Magnetization steps of spins 1/2 on a sawtooth ring of 7 triangles

All 14 sites have spin s = 1/2. H = Σ J Sᵢ·Sⱼ over 21 bonds:
J = 1 on the path 1–2–…–14, 1–3, 1–13, 1–14, 3–5, 5–7, 7–9, 9–11, 11–13
Bound the lowest energy E(S) of each total spin. With M the total Sᶻ, which M are provably the ground state's in H − hM?

Bounds on E(S) are rounded outwards (lower ones down, upper ones up), and the largest ε is rounded up. Gaps, steps and percentages come from the printed numbers.

The polarized state has E(7) = 21×0.25 = 5.25. A magnon Σ uᵢS⁻ᵢ lowers this by ε if εuᵢ = Σⱼ J sⱼ(uᵢ − uⱼ). Here Σⱼ J sⱼ is 2 on {1,3,5,7,9,11,13} and 1 on {2,4,6,8,10,12,14}, which leads to ε(ε − 2)(ε⁶ − (19/2)ε⁵ + (139/4)ε⁴ − (491/8)ε³ + (861/16)ε² − (693/32)ε + 189/64)² = 0. The largest ε is just under 2.9267 (2-fold). Magnons are bosons whose hard cores and SᶻSᶻ repulsion (J > 0) only raise the energy, so E(7 − k) ≥ 5.25 − 2.9267k, and ε is the saturation field.

For S = 4, split H − 3M into solvable pieces and their symmetry images, whose minima add up to a lower bound. S(A) sums the spins on the sites A. M′ is a piece's own M:
  0.5 S(1,2,3)² − 1.5M′ is least at spin 1/2: 0.5×0.75 − 1.5×(1/2) = −0.375 [7 images]
The pieces' fields total 2×1.5 = 3 on 1, 3, 5, 7, 9, 11, 13; 1.5 on 2, 4, 6, 8, 10, 12, 14. The field missing on single spins costs at most 7×1.5×(1/2) = 5.25. Subtract the squares' s(s+1) terms, 7.875. The sum is −7×0.375 − 5.25 − 7.875 = −15.75, so at M = S, E(S) ≥ −15.75 + 3S.

A moment bound minimizes ⟨H⟩ requiring only ⟨O†O⟩ ≥ 0 for spin polynomials O of a given degree (at degree 3, scalars and vectors on connected sites), and that S² acts as S(S+1) in the moments used. From degree 2 it also uses two facts about a sector's lowest state: ⟨[H, Sᵢ·Sⱼ×Sₖ]⟩ = 0, and ⟨[O, [H, O]]⟩ ≥ 0 for O = Σ c Sᵢ·Sⱼ. At S = 4 the sizes are 10 (<0.1 s), 250 (0.4 s) and 626 (0.6 s) moments. Certified bounds on E(S), with the pieces retuned for each S:
S | multiplets | magnons ≥ | pieces ≥ | degree 1 ≥ | degree 2 ≥ | degree 3 ≥ | trial ≤
6 | 13 | 2.323 | 2.250 | −4.198 | 2.274 | 2.323 | 2.324
5 | 77 | −0.604 | −0.750 | −5.931 | −0.607 | −0.479 | −0.417
4 | 273 | −3.531 | −3.750 | −7.116 | −2.864 | −2.768 | −2.689
3 | 637 | −6.457 | −5.250 | −7.754 | −4.285 | −4.118 | −4.016
2 | 1001 | −9.384 | −5.250 | −7.876 | −4.966 | −4.738 | −4.624
1 | 1001 | −12.311 | −5.250 | −7.876 | −5.205 | −5.090 | −4.997
0 | 429 | −15.237 | −5.250 | −7.876 | −5.251 | −5.251 | −5.249

Relative to the spectrum's width, about 5.25 + 5.249 = 10.499, the worst gaps to the trial energies are 95.1% for magnons (at S = 0), 12% for pieces (at S = 3), 62% for degree 1 (at S = 6), 3.3% for degree 2 (at S = 2) and 1.1% for degree 3 (at S = 2).

M = S is lowest wherever its trial energy − hS is below the lower bound − hS′ of every other spin S′. That proves these steps below saturation:
  M = 0 between h = 0 and −5.09 + 5.249 = 0.159
  M = 1 between h = −4.997 + 5.25 = 0.253 and −4.738 + 4.997 = 0.259
  M = 2 between h = −4.624 + 5.09 = 0.466 and −4.118 + 4.624 = 0.506
  M = 3 between h = −4.016 + 4.738 = 0.722 and −2.768 + 4.016 = 1.248
  M = 4 between h = −2.689 + 4.118 = 1.429 and −0.479 + 2.689 = 2.21
  M = 5 between h = −0.417 + 2.768 = 2.351 and 2.323 + 0.417 = 2.74
  M = 6 between h = 2.324 + 0.479 = 2.803 and 5.25 − 2.324 = 2.926
The widest of these, at 4/7 of the full M, spans 27% of the saturation field.